Glauber dynamics of a lattice gas on the diamond chain

Every site of the diamond chain (each hub site has 4 slanted bonds; each side site has 2 slanted bonds and 1 vertical bond) has a particle (●) or none (○). A configuration's weight has a factor 1/3 per slanted bond with both ends occupied, 0 per vertical bond with both ends occupied, 1/2 per particle on hub sites and 3/2 per particle on side sites. At rate 1 each site is redrawn given the rest. Bound the generator's least nonzero decay rate Δ, for all large periodic systems whose length is a multiple of 6 cells.

All bounds and ranges are rounded outwards (lower limits down, upper ones up). The percentage width comes from the printed bounds.

Dobrushin's bound. A one-site difference between two coupled copies heals at rate 1. It spreads to a neighbour no faster than its influence, the total variation by which it changes that neighbour's law. So Δ ≥ 1 − Σ influence. Throughout, outside neighbours are treated as independent, even if shared or adjacent, which only adds cases. A site's law, as one neighbour (the partner) changes, with one row for each value of its odds:
other neighbours | odds ●:○ without the partner | P(●) if the partner is ●, ○ | influence
hub site, slanted bond:
slanted ●●● | 1:54 | 1/163, 1/55 | 108/8965
slanted ●●○ | 1:18 | 1/55, 1/19 | 36/1045
slanted ●○○ | 1:6 | 1/19, 1/7 | 12/133
slanted ○○○ | 1:2 | 1/7, 1/3 | 4/21
side site, slanted bond:
slanted ●, vertical ● | 0:1 | 0, 0 | 0
slanted ●, vertical ○ | 1:2 | 1/7, 1/3 | 4/21
slanted ○, vertical ○ | 3:2 | 1/3, 3/5 | 4/15
side site, vertical bond:
slanted ●● | 1:6 | 0, 1/7 | 1/7
slanted ●○ | 1:2 | 0, 1/3 | 1/3
slanted ○○ | 3:2 | 0, 3/5 | 3/5
Here weighting hub and side sites 7:6 multiplies each term by the neighbour's weight over the site's, and 1 − max((24/7)·4/15, (7/3)·4/21 + 1·3/5) is −2/45, so it fails.

Pairs. Minus the generator is a sum H of projectors hₓ = 1 − (conditional average over site x), which commute unless adjacent, so H² ≥ H + Σ{h,h′} over bonds. Also {h,h′} ≥ −c(th + h′/t) for any t > 0, with c the two sites' maximal correlation given the rest. The largest distinct values:
bond | their odds without each other | joint weights | c²
slanted | 1:6, 1:2 | [[1,6], [18,36]] | 72²/(7·54·19·42) = 16/931
slanted | 1:6, 3:2 | [[1,2], [18,12]] | 24²/(3·30·19·14) = 16/665
slanted | 1:2, 1:2 | [[1,6], [6,12]] | 24²/(7·18·7·18) = 16/441
slanted | 1:2, 3:2 | [[1,2], [6,4]] | 8²/(3·10·7·6) = 16/315
vertical | 1:6, 3:2 | [[0,1], [9,6]] | 9²/(1·15·9·7) = 3/35
vertical | 1:2, 1:2 | [[0,1], [1,2]] | 1²/(1·3·1·3) = 1/9
vertical | 1:2, 3:2 | [[0,1], [3,2]] | 3²/(1·5·3·3) = 1/5
vertical | 3:2, 3:2 | [[0,3], [3,2]] | 9²/(3·5·3·5) = 9/25
So c ≤ 0.2254 on slanted bonds and 3/5 on vertical bonds. Then 1 − max(4·0.2254, 2·0.2254 + 1·3/5) is about −0.051, so it fails.

The coefficient of h may depend on the other sites, which h leaves alone. An exact check shows {h,h′} + ah + a′h′ ≥ 0 with these a, listed by the site's odds without its partner, for partner ●, ○ (a dash where h vanishes):
hub site, slanted bond: 1:54 → 0.353, 0.76; 1:18 → 0.806, 0.001; 1:6 → 0.4, 0.091; 1:2 → 0.529, 0.2
side site, slanted bond: 1:2 → 0.328, 0.111; 3:2 → 0.355, 0.1
side site, vertical bond: 1:6 → –, 0.143; 3:2 → –, 0.601; 1:2 → –, 0.334
Over its bonds, a site's a add up to 2·0.001 + 2·0.4 = 0.802 amid slanted ●●○○ (hub); 3·0.091 + 0.529 = 0.802 amid slanted ●○○○ (hub); 4·0.2 = 0.8 amid slanted ○○○○ (hub); 2·0.328 + 0.143 = 0.799 amid slanted ●●, vertical ○ (side); 0.111 + 0.355 + 0.334 = 0.8 amid slanted ●○, vertical ○ (side); 2·0.1 + 0.601 = 0.801 amid slanted ○○, vertical ○ (side). Leaving out cases in which two neighbours exclude each other, the largest possible sum is 0.802, so Δ ≥ 0.198.

Clusters. A semidefinite program shares the products in H² among the bonds and the connected sets of k sites, so that each set's Σb{h,h′} + Σah is ≥ 0 for every boundary. Then Δ ≥ 1 − Σa, summed over the sets that contain a site, amid neighbours that do not exclude each other.
k | shapes | boundary cases | Δ ≥ (each a constant) | Δ ≥ (each a depends on the neighbours) | unknowns in the latter | seconds
2 | 2 | 18 | fails (≈ −0.0045) | 0.201 | 15 | 0.02
3 | 3 | 65 | 0.401 | 0.409 | 55 | 0.1
4 | 3 | 114 | 0.406 | 0.418 | 81 | 0.4
5 | 5 | 288 | 0.414 | 0.432 | 137 | 5
Without the positive products of non-neighbours, k = 5 gives 0.418.

Upper bound. Δ ≤ ⟨H²⟩/⟨H⟩ for any test function. Take Σεₓuₓ, with u = 1, 0 on ●, ○ and ε having phases in multiples of π/3 whose differences have mean cosine 0 on slanted bonds and −1 on vertical bonds (averaging over the pattern's symmetric images gives every such bond that mean), of size 1:4 on hub and side sites. With dₓ = hₓuₓ, the ratio is 1 + 2Σ_bonds Re(ε*ε′)⟨dd′⟩/Σ_sites |ε|²⟨d²⟩. Each average lies between its extremes over all boundary conditions of a surrounding patch:
patch | ⟨d²⟩ hub | ⟨d²⟩ side | ⟨dd′⟩ slanted | ⟨dd′⟩ vertical | Δ ≤
6 sites (0.02 s) | 0.093 to 0.119 | 0.152 to 0.154 | 0.0179 to 0.0221 | 0.0774 to 0.0852 | 0.510
10 sites (0.03 s) | 0.095 to 0.101 | 0.15258 to 0.15266 | 0.0181 to 0.0189 | 0.0815 to 0.082 | 0.477
14 sites (0.04 s) | 0.0974 to 0.0977 | 0.15262 to 0.15264 | 0.0185 to 0.01854 | 0.08164 to 0.08173 | 0.476
20 sites (0.8 s) | 0.097563 to 0.097571 | 0.152623 to 0.152625 | 0.018519 to 0.018521 | 0.081715 to 0.081718 | 0.476
Per cell, the last is 1 + (−32·0.081715)/(0.097571 + 32·0.152625). So 0.432 ≤ Δ ≤ 0.476, a width of 9.2% of the upper bound.